Replacing the long-range repulsion in a C₁₂H₁₂ non-Kekulé diradical with one hexagon by a short-range lower bound

The molecule is C₁₂H₁₂, with the SMILES [CH2]c1cc([CH2])cc(C(=C)C=C)c1. Its 12 carbons, numbered in that order, have one π orbital each, and the 12 bonds are 1–2–3–4–5, 6–7–8–9, 10–11, 2–12, 4–6, 7–12 and 8–10. The Hamiltonian is H = −t Σ hᵢⱼ + U Σ nᵢ↑nᵢ↓ + Σ Vᵢⱼ(nᵢ − 1)(nⱼ − 1), where hᵢⱼ = Σσ (c†ᵢσ cⱼσ + h.c.) hops along a bond. Here t = 2.4 eV and U = 11.26 eV. The geometry is idealized as flat, with bonds of 1.4 Å, regular rings, radial bonds from the rings and 120° angles in the chains; 6–7–8–10 and 7–8–10–11 are trans. The last sum has each pair of atoms once. At r Å apart, Vᵢⱼ is Ohno's form U/√(1 + (Ur/14.4)²) rounded to 0.01 eV, which at the shortest distances gives 7.59 eV at 1.40 Å, 5.25 eV at 2.425 Å and 4.68 eV at 2.80 Å.

E₀ is the lowest energy of this finite Pariser–Parr–Pople model with 12 π electrons. How much of the repulsion can a short-range model keep, while staying below it as an operator?

Bounds are rounded outwards (lower ones down, upper ones up), and the uniform repulsion W is rounded down. Errors come from the printed numbers.

Up to one-body terms the repulsion is ½Σᵢⱼ Vᵢⱼnᵢnⱼ, with Vᵢᵢ = U. Some of its rows are:
atom 1: 11.26, 7.59, 5.25, 3.67, 2.87, 3.28, 3.67, 2.87, 2.31, 2.77, 2.20, 5.25
atom 2: 7.59, 11.26, 7.59, 5.25, 3.67, 4.68, 5.25, 3.67, 2.87, 3.28, 2.51, 7.59
atom 3: 5.25, 7.59, 11.26, 7.59, 5.25, 5.25, 4.68, 3.28, 2.77, 2.77, 2.20, 5.25
atom 4: 3.67, 5.25, 7.59, 11.26, 7.59, 7.59, 5.25, 3.67, 3.28, 2.87, 2.31, 4.68
atom 5: 2.87, 3.67, 5.25, 7.59, 11.26, 5.25, 3.67, 2.87, 2.77, 2.31, 1.95, 3.28
atom 6: 3.28, 4.68, 5.25, 7.59, 5.25, 11.26, 7.59, 5.25, 4.68, 3.67, 2.87, 5.25

Put xᵢ = nᵢ − 1, so that Σxᵢ = 0; all eigenvalues below are on such neutral vectors. If V − W is positive semidefinite on them, dropping ½x·(V − W)x can only lower the energy. This is Onsager's argument, and it leaves the repulsion W and a one-body potential. The simpler model's ground state, tried in the full H, also gives an upper bound. A uniform on-site W can be as large as V's least eigenvalue, 1.664 eV, whose charge pattern is (0.06, −0.32, 0.26, −0.32, 0.06, 0.34, −0.51, 0.39, −0.16, −0.21, 0.07, 0.34). With W = 1.66 eV, the dropped term's mean in H's numerical ground state is spread over V's eigenvectors as follows.

eigenvalue v | ⟨x²⟩ along it | ½(v − 1.66)⟨x²⟩
1.664 | 0.7522 | 0.002
2.105 | 0.6318 | 0.141
2.472 | 0.5369 | 0.218
2.917 | 0.5758 | 0.362
4.216 | 0.4839 | 0.618
4.981 | 0.3099 | 0.515
5.359 | 0.2726 | 0.504
6.950 | 0.1940 | 0.513
10.083 | 0.1403 | 0.591
13.109 | 0.1180 | 0.675
20.011 | 0.0389 | 0.357

A small semidefinite program then chooses, for each of three ranges, a W that is positive semidefinite on neutral vectors and makes that mean nearly least, and V − W ⪰ 0 is checked exactly after rounding. The longest-ranged W is not shown. The table has each entry where some W isn't 0.

atom or pair | V | W on-site | W up to one bond
1 | 11.26 | 5.43 | 5.21
2 | 11.26 | 0.63 | 4.43
3 | 11.26 | 3.23 | 4.71
4 | 11.26 | 0.53 | 4.31
5 | 11.26 | 5.60 | 5.36
6 | 11.26 | 2.97 | 4.37
7 | 11.26 | 0.19 | 3.01
8 | 11.26 | 1.43 | 3.84
9 | 11.26 | 3.09 | 5.04
10 | 11.26 | 0.69 | 4.61
11 | 11.26 | 5.09 | 6.31
12 | 11.26 | 3.14 | 4.13
1–2 | 7.59 | 0 | 1.67
2–3 | 7.59 | 0 | 1.51
2–12 | 7.59 | 0 | 1.45
3–4 | 7.59 | 0 | 1.45
4–5 | 7.59 | 0 | 1.69
4–6 | 7.59 | 0 | 1.41
6–7 | 7.59 | 0 | 0.98
7–8 | 7.59 | 0 | 0.86
7–12 | 7.59 | 0 | 0.78
8–9 | 7.59 | 0 | 1.19
8–10 | 7.59 | 0 | 1.19
10–11 | 7.59 | 0 | 2.08

Each interacting model's energy is certified by Barta's inequality in Lieb's cone of spin-reflection-positive states, in about 5.3 s. The best determinant found, with Sᶻ = 1, gives −23.243 eV, which is 1.396 eV above the last row's upper bound. Errors are measured from that bound, as shares of this correlation energy.

W | largest eigenvalue of V − W | dropped term's mean in H's state | Σ⟨nᵢ↑nᵢ↓⟩ in the simpler model | E₀ ≥ | E₀ ≤ | lower bound's error
none (Hartree) | 20.01 | 7.861 | degenerate | −34.280 | – | 691%
uniform on-site | 18.35 | 4.496 | 2.46 | −29.943 | −23.622 | 380%
on-site | 17.59 | 3.220 | 2.26 | −28.377 | −23.991 | 268%
up to one bond | 12.62 | 1.422 | 2.14 | −26.187 | −24.492 | 111%
up to two bonds | 9.82 | 0.669 | 2.08 | −25.350 | −24.592 | 51%
all of V | 0.00 | 0.000 | 2.03 | −24.640 | −24.639 | –

Cutting V off in the fluctuations x, while keeping the one-body potential, isn't safe. Taking U alone or U and the bonds' Vᵢⱼ as W leaves least eigenvalues of −9.60 and −11.14 eV in V − W, and gives energies of about −14.240 and −30.063 eV, the first of which is above E₀.